Ground-state phase diagram of the Ising model on the square-hexagon-dodecagon lattice

The infinite square-hexagon-dodecagon lattice has sites (1,−4), (3,−4), (4,−3), (4,−1), (−4,1), (3,1), (4,2), (−4,3), (1,3), (−3,4), (−1,4), (2,4), repeated with periods (5,5) and (−5,10), with metric R² = x² + xy + y². Each site has a spin σ = ±1, and H = Σ J σᵢσⱼ, counting each pair once, with couplings labelled by symmetry class.

class | R² | example | pairs per site
1 | 3 | (3,1) to (4,2) | 1/2
1′ | 3 | (4,−1) to (3,1) | 1/2
2 | 4 | (3,1) to (1,3) | 1/2
6 | 13 | (4,−1) to (1,3) | 1

Bound the ground-state energy per site, E₀, for all real J₁, J₁′, J₂ and J₆.

With spatial averages C = ⟨σᵢσⱼ⟩, the energy per site is E = (1/2)J₁C₁ + (1/2)J₁′C₁′ + (1/2)J₂C₂ + J₆C₆. An inequality that holds in every state of a small cluster can be averaged over all the cluster's symmetry images. That makes it a linear constraint on these moments in any configuration, periodic or not. Below, a, b, c, … are the values on a cluster's sites, in order, and brackets give the classes of their pairs.

On the triangle a (4,−1), b (3,1), c (1,3) [ab in class 1′; bc in 2; ac in 6], ⟨(a−b+c)²⟩ = 3 − 2C₁′ − 2C₂ + 2C₆ ≥ 1, as the sum is odd, so L₁ = 1 − C₁′ − C₂ + C₆ ≥ 0.
On the sites of L₁, (b+c−a)² ≥ 1 gives L₂ = 1 − C₁′ + C₂ − C₆ ≥ 0.
On the sites of L₁, (a+b−c)² ≥ 1 gives L₃ = 1 + C₁′ − C₂ − C₆ ≥ 0.
On the sites of L₁, (a+b+c)² ≥ 1 gives L₄ = 1 + C₁′ + C₂ + C₆ ≥ 0.
On the 6-site cluster a (2,4), b (1,3), c (4,−1), d (6,−2), e (7,−1), f (6,1) [ab, cd, ef in 1; de in 1′; bc, fa in 6], one of a = b, b = c, c = d, d ≠ e, e = f, f = a must fail. Their failure rates obey 3(1 − C₁)/2 + 2(1 − C₆)/2 + (1 + C₁′)/2 ≥ 1, or L₅ = 4 − 3C₁ + C₁′ − 2C₆ ≥ 0.
On a (6,1), b (7,−1), c (6,−2), d (4,−1), e (1,3), f (2,4) [ab, cd, ef in 1; bc in 1′; de, fa in 6], one of a = b, b ≠ c, c = d, d ≠ e, e = f, f ≠ a must fail. Their failure rates obey 3(1 − C₁)/2 + (1 + C₁′)/2 + 2(1 + C₆)/2 ≥ 1, or L₆ = 4 − 3C₁ + C₁′ + 2C₆ ≥ 0.
On the regular hexagon a (3,1), b (4,2), c (6,1), d (7,−1), e (6,−2), f (4,−1) [ab, cd, ef in 1; bc, de, fa in 1′], one of a = b, b ≠ c, c = d, d ≠ e, e = f, f ≠ a must fail. Their failure rates obey 3(1 − C₁)/2 + 3(1 + C₁′)/2 ≥ 1, or L₇ = 4 − 3C₁ + 3C₁′ ≥ 0.
On the regular hexagon a (3,1), b (4,−1), c (6,−2), d (7,−1), e (6,1), f (4,2) [bc, de, fa in 1; ab, cd, ef in 1′], one of a = b, b ≠ c, c = d, d ≠ e, e = f, f ≠ a must fail. Their failure rates obey 3(1 − C₁′)/2 + 3(1 + C₁)/2 ≥ 1, or L₈ = 4 + 3C₁ − 3C₁′ ≥ 0.
On a (7,−1), b (6,−2), c (4,−1), d (1,3), e (2,4), f (6,1) [bc, de, fa in 1; ab in 1′; cd, ef in 6], one of a = b, b ≠ c, c = d, d ≠ e, e = f, f ≠ a must fail. Their failure rates obey (1 − C₁′)/2 + 3(1 + C₁)/2 + 2(1 − C₆)/2 ≥ 1, or L₉ = 4 + 3C₁ − C₁′ − 2C₆ ≥ 0.
On the sites of L₉, one of a = b, b ≠ c, c ≠ d, d ≠ e, e ≠ f, f ≠ a must fail. Their failure rates obey (1 − C₁′)/2 + 3(1 + C₁)/2 + 2(1 + C₆)/2 ≥ 1, or L₁₀ = 4 + 3C₁ − C₁′ + 2C₆ ≥ 0.

These, with the obvious 1 + C₁ ≥ 0 and 1 − C₁ ≥ 0, enclose a polytope with 16 vertices. As E is linear, its least value at a vertex bounds E₀ from below.

vertex | k with Lₖ = 0 | C₁ | C₁′ | C₂ | C₆ | E
I | 1, 2, 3, 5 | 1 | 1 | 1 | 1 | (J₁ + J₁′ + J₂ + 2J₆)/2
II | 1, 2, 4, 6 | 1 | 1 | −1 | −1 | (J₁ + J₁′ − J₂ − 2J₆)/2
III | 1, 3, 6, 7 | 1 | −1/3 | 1 | −1/3 | (3J₁ − J₁′ + 3J₂ − 2J₆)/6
IV | 2, 4, 5, 7 | 1 | −1/3 | −1 | 1/3 | (3J₁ − J₁′ − 3J₂ + 2J₆)/6
V | 1, 3, 8, 9 | −1 | 1/3 | 1 | 1/3 | (J₁′ + 3J₂ + 2J₆ − 3J₁)/6
VI | 2, 4, 8, 10 | −1 | 1/3 | −1 | −1/3 | (J₁′ − 3J₁ − 3J₂ − 2J₆)/6
VII | 1, 3, 4, 10 | −1 | −1 | 1 | −1 | (J₂ − J₁ − J₁′ − 2J₆)/2
VIII | 2, 3, 4, 9 | −1 | −1 | −1 | 1 | (2J₆ − J₁ − J₁′ − J₂)/2
IX | 3, 5, 7 | 1 | −1/3 | 1/3 | 1/3 | (3J₁ − J₁′ + J₂ + 2J₆)/6
X | 4, 6, 7 | 1 | −1/3 | −1/3 | −1/3 | (3J₁ − J₁′ − J₂ − 2J₆)/6
XI | 1, 3, 4, 6, 7 | 1/3 | −1 | 1 | −1 | (J₁ − 3J₁′ + 3J₂ − 6J₆)/6
XII | 2, 3, 4, 5, 7 | 1/3 | −1 | −1 | 1 | (J₁ − 3J₁′ − 3J₂ + 6J₆)/6
XIII | 1, 2, 3, 8, 9 | −1/3 | 1 | 1 | 1 | (3J₁′ + 3J₂ + 6J₆ − J₁)/6
XIV | 1, 2, 4, 8, 10 | −1/3 | 1 | −1 | −1 | (3J₁′ − J₁ − 3J₂ − 6J₆)/6
XV | 1, 8, 10 | −1 | 1/3 | 1/3 | −1/3 | (J₁′ + J₂ − 3J₁ − 2J₆)/6
XVI | 2, 8, 9 | −1 | 1/3 | −1/3 | 1/3 | (J₁′ + 2J₆ − 3J₁ − J₂)/6

Periodic structures realize these:
I: σ = +1 everywhere.
II: σ = −1 only where x − y ≡ 1 mod 3 (12-site cell).
III: σ = +1 only where x − y ≡ 2, 13 mod 15 (12-site cell).
IV: σ = −1 only where x + 2y ≡ 2, 7, 10 mod 15 (12-site cell).
V: σ = −1 only at (4,−3), (4,−1), (6,1), (8,1), (4,2), (2,4), with periods (5,5), (−5,10) (12-site cell).
VI: σ = −1 only at (4,−3), (8,1), (4,2), (1,3), (−3,4), (1,8), with periods (5,5), (−5,10) (12-site cell).
VII: σ = −1 only where x ≡ 1, 3 mod 5 (12-site cell).
VIII: σ = −1 only where 4x − y ≡ 4, 7, 8, 11 mod 15 (12-site cell).
IX: σ = −1 only where x − y ≡ 2, 13, 20, 22, 23, 25 mod 30 (24-site cell).
X: σ = −1 only where x − y ≡ 2, 7, 10, 20, 23, 28 mod 30 (24-site cell).
XI: σ = −1 only at (2,−11), (2,−6), (4,−6), (3,1), (6,1), (8,1), (−11,2), (−6,2), (1,3), (−6,4), (1,6), (1,8), with periods (5,5), (15,−15) (24-site cell).
XII: σ = −1 only at (2,−11), (1,−7), (4,−6), (4,−1), (−12,1), (8,1), (−6,2), (4,2), (1,3), (−3,4), (1,6), (1,11), with periods (5,5), (15,−15) (24-site cell).
XIII: σ = −1 only where x − y ≡ 2, 5, 7, 23, 25, 28 mod 30 (24-site cell).
XIV: σ = −1 only where x − y ≡ 2, 5, 10, 13, 22, 23 mod 30 (24-site cell).
XV: σ = −1 only at (2,−11), (1,−7), (−12,1), (6,1), (8,1), (11,1), (−6,2), (4,2), (1,3), (−6,4), (−3,4), (−1,4), with periods (5,5), (15,−15) (24-site cell).
XVI: σ = −1 only at (2,−11), (2,−6), (4,−1), (3,1), (8,1), (11,1), (−11,2), (−6,2), (1,3), (−1,4), (1,8), (1,11), with periods (5,5), (15,−15) (24-site cell).

As all 16 are realized, the bound is always exact. A realized vertex is a ground state wherever no adjacent vertex (in brackets) is lower, for example:
XIV: J₁ ≥ 0 (II), 2J₆ ≥ J₁ + J₁′ (VI), 3J₂ ≥ J₁ + 3J₁′ (VII), J₂ + 2J₆ ≥ 0 (XIII), 2J₂ + 2J₆ ≥ J₁ + J₁′ (XV).
XV: J₂ + 2J₆ ≥ 0 (V), J₂ ≤ 0 (VI), J₂ ≥ 2J₁′ + 2J₆ (VII), J₁ + J₁′ ≥ 2J₂ + 2J₆ (XIV).
XVI: J₂ ≥ 0 (V), J₂ + 2J₆ ≤ 0 (VI), 2J₆ ≥ 2J₁′ + J₂ (VIII), J₁ + J₁′ + 2J₂ + 2J₆ ≥ 0 (XIII).

The last table starts from the box in which each moment has its own range, and admits the Lₖ by cluster size. It counts the region's vertices and those that a structure realizes. The searches whose results were kept took 0.2 s.

inequalities | vertices | realized | relative volume
none | 16 | 4 | 3.28
up to 3 sites | 8 | 4 | 1.09
up to 6 sites | 16 | 16 | 1.00